A one-dimensional cluster A₂B with contact forces

The real line holds two bosons A of mass 5 and one particle B of mass 9. H = Σpᵢ²/2mᵢ + Σgᵢⱼδ(xᵢ − xⱼ) over three pairs (ħ = 1), where g(AA) = −2 and g(AB) = −1. Is A₂B stable, and where is the bottom E of its spectrum?

Decimal bounds, including those on the margin of stability, are rounded outwards (lower ones down, upper ones up). Percentages come from the printed bounds.

A pair of reduced mass μ has the cusp exp(−κ|x|), with κ = −μg: κ(AA) = 2 × 5/2 = 5 and κ(AB) = 1 × 45/14 = 45/14. So A₂ is bound at −½ × 5 × 2 = −5 and AB is bound at −½ × 45/14 × 1 = −45/28.

Hall–Post: the internal kinetic energy is the sum of the pairs' relative ones with weights (mᵢ + mⱼ)/19, and each weight divides that pair's energy. That gives E ≥ −5/(10/19) − 2 × (45/28)/(14/19) = −2717/196 ≥ −13.8623.

Barta: E is at least the least Hψ/ψ of any positive ψ. The product ψ of the three cusps cancels every δ, and decays in each gap at the rate a = Σκ of the pairs spanning it. With vᵢ = −∂ᵢ ln ψ/mᵢ, the two orderings up to reflection have
ordering | a | v | Hψ/ψ = −Σ½mv² | probability
AAB | 115/14, 45/7 | −23/14, 5/14, 5/7 | −2645/392 − 125/392 − 225/98 = −1835/196 | 23/32
ABA | 115/14, 115/14 | −23/14, 0, 23/14 | −2645/392 − 2645/392 = −2645/196 | 9/32
The least value, in ABA, proves E ≥ −2645/196 ≥ −13.4949. The probabilities go as 1/Πa, halved for ABA with no separate mirror image, and averaging gives E ≤ −4715/448 ≤ −10.5245.

The v need not be a gradient. Squaring ∂ᵢ + mᵢvᵢ proves E ≥ −max Σ½mv² whenever the separation speeds of two neighbours, before and after their exchange, add up to at least −2g: 4 for AA and 2 for AB. The optimum rounds to this, with v reversed and negated in mirror images.
ordering | v | Σ½mv²
AAB | −1.73, 0.27, 0.81 | 10.61695
ABA | −1.46, 0, 1.46 | 10.658
In AAB, for instance, AA has 2 × 2 = 4 and AB has 0.54 + 1.46 = 2 with ABA. Hence E ≥ −10.658.

For an upper bound, let the rate in a gap depend freely on the two groups that it separates: a = 8.1 for A–AB and 7 for B–A₂.
ordering | probability | v | Σ½mv² | contacts Σga
AAB | 0.6983 | −1.62, 0.22, 7/9 | 9.404 | −16.2 − 7 = −23.2
ABA | 0.3017 | −1.62, 0, 1.62 | 13.12 | −8.1 − 8.1 = −16.2
The unrounded entries give E ≤ −10.5619, and sums of 3, 8 and 24 such functions, with identical particles told apart and then symmetrized, give −10.5713, −10.5896 and −10.5917 (0.59 s).

Against E ≤ −10.5917, relative gaps are 31% for Hall–Post, 27% for Barta and 0.37% for the unrounded v, whose bound is −10.6307 (7 ms). Uncertified, the optimum's multipliers (and the trial state) give probability 0.666 (0.686) to AAB and 0.334 (0.314) to ABA, while ⟨δ⟩ is 5.76 (5.73) for AA and 4.87 (4.87) for AB.

Thresholds are −5 for B + A₂ and −45/28 for A + AB. So A₂B is stable, by at least 5.5917 and at most 5.6307, against B + A₂.